Gap of an XYZ ferromagnet at its factorizing field on the centred square lattice

Spins ½ sit on the centred square lattice (each corner site has 4 axial bonds and 4 diagonal bonds; each centre site has 4 diagonal bonds). H sums a term h over the bonds: P + (2/3)Q on axial bonds and 2P + (4/3)Q on diagonal bonds, where P projects on |↑↑⟩ − 3|↓↓⟩ and Q on the singlet. Bound the least nonzero level Δ in the limit of large tori.

All bounds are rounded outwards (lower ones down, upper ones up). The percentage width comes from the printed bounds.

In Pauli matrices, h = 5/12 − (19/60)XX′ − (1/60)YY′ + (1/12)ZZ′ − (1/5)(Z + Z′) on axial bonds and h = 5/6 − (19/30)XX′ − (1/30)YY′ + (1/6)ZZ′ − (2/5)(Z + Z′) on diagonal bonds. The two uniform products of |↑⟩ ± (√3/3)|↓⟩ have zero energy, and overlap by 1/2 per site.

Upper bounds. Call one ground state's spin 0 and the orthogonal spin 1. Then h on axial bonds gives 01 the energy 19/30 and 11 the energy 2/5, with amplitude −1/30 for 01 ↔ 10 and −√3/5 for 01 ↔ 11; h on diagonal bonds gives 01 the energy 19/15 and 11 the energy 4/5, with amplitude −1/15 for 01 ↔ 10 and −2√3/5 for 01 ↔ 11. Waves of a few flips become orthogonal to both ground states on large tori. One flip spread evenly over all sites costs 2 × 3/5 + 4 × 6/5 = 6. The normalized uniform waves of one flip on corner sites, one flip on centre sites, two on axial bonds and two on diagonal bonds have the matrix [[112/15,−4/15,−2√6/5,−4√3/5], [−4/15,76/15,0,−4√3/5], [−2√6/5,0,43/3,−2√2/15], [−4√3/5,−4√3/5,−2√2/15,163/15]], whose lowest level gives Δ ≤ 4.63. The best one-flip Bloch wave found gives Δ ≤ 5.04. Bloch waves of all configurations within 1, 2, 3, 4 moves of one flip (8, 50, 323, 2202 per cell, 0.8 s) give 4.63, 4.55, 4.54, 4.53, and 88.6% of the best one's weight is on single flips.

Lower bounds come from H² ≥ γH. In H², products of disjoint bonds are ≥ 0, and adjacent ones obey {h,h′} ≥ −c(h + h′), with c set by the worse parity sector of three spins:
axial then axial, on ↑↑↑, ↓↓↑, ↓↑↓, ↑↓↓: h + h′ = [[6,−9,0,−9], [−9,37,−10,0], [0,−10,20,−10], [−9,0,−10,37]]/30, {h,h′} = [[18,−117,180,−117], [−117,540,−370,181], [180,−370,200,−370], [−117,181,−370,540]]/900, c = 0.3433 ≤ 0.344
axial then diagonal, on ↑↑↑, ↓↓↑, ↓↑↓, ↑↓↓: h + h′ = [[9,−9,0,−18], [−9,47,−20,0], [0,−20,30,−10], [−18,0,−10,64]]/30, {h,h′} = [[18,−117,180,−117], [−117,540,−370,181], [180,−370,200,−370], [−117,181,−370,540]]/450, c = 0.4859 ≤ 0.486
diagonal then diagonal, on ↑↑↑, ↓↓↑, ↓↑↓, ↑↓↓: h + h′ = [[6,−9,0,−9], [−9,37,−10,0], [0,−10,20,−10], [−9,0,−10,37]]/15, {h,h′} = [[18,−117,180,−117], [−117,540,−370,181], [180,−370,200,−370], [−117,181,−370,540]]/225, c = 0.6867 ≤ 0.687
Also (2/3)h ≤ h² ≤ h on axial bonds and (4/3)h ≤ h² ≤ 2h on diagonal bonds. So the weakest bonds, the axial ones, are left with γ = 2/3 − 6 × 0.344 − 8 × 0.486 ≈ −5.3, which proves nothing.

Knabe's argument squares the star of bonds at each site, which counts each adjacent pair once and each h² twice. The star of 8 at corner sites has gap ≥ 0.601 and the star of 4 at centre sites has gap ≥ 0.967 (a root of 225x⁴ − 3390x³ + 16753x² − 30704x + 16896). Then the weakest bonds, the diagonal ones, are left with γ = 0.601 + 0.967 − 2 ≈ −0.43, which proves nothing.
The triangles of bonds have gap 23/15. Square each instead, correct the count of h², and pay c for the adjacent pairs left over. Then the weakest bonds, the diagonal ones, are left with γ = 2 × 23/15 − 2 − 4 × 0.687 − 2 × 0.486 ≈ −2.7, which proves nothing.

A semidefinite program instead splits H² − γH, sharing out its nearby products and each P and Q among clusters so that every cluster's operator is ≥ 0:
clusters added | shapes so far | unknown weights | Δ ≥ | seconds
three connected sites | 7 | 18 | fails (≈ −1.7) | 0.03
a site with its neighbours and all their mutual bonds | 9 | 54 | 2.72 | 6
loops of 3 and 4 sites | 10 | 58 | 2.72 | 5
all connected sets of 4 | 31 | 245 | 2.72 | 6
all connected sets of 5 | 123 | 1630 | 3.11 | 11
two loops with a common bond, up to 7 sites | 124 | 1644 | 3.15 | 12
Without the products of disjoint bonds, the last row would give 0.984.

So 3.15 ≤ Δ ≤ 4.53, a width of 30% of the upper bound.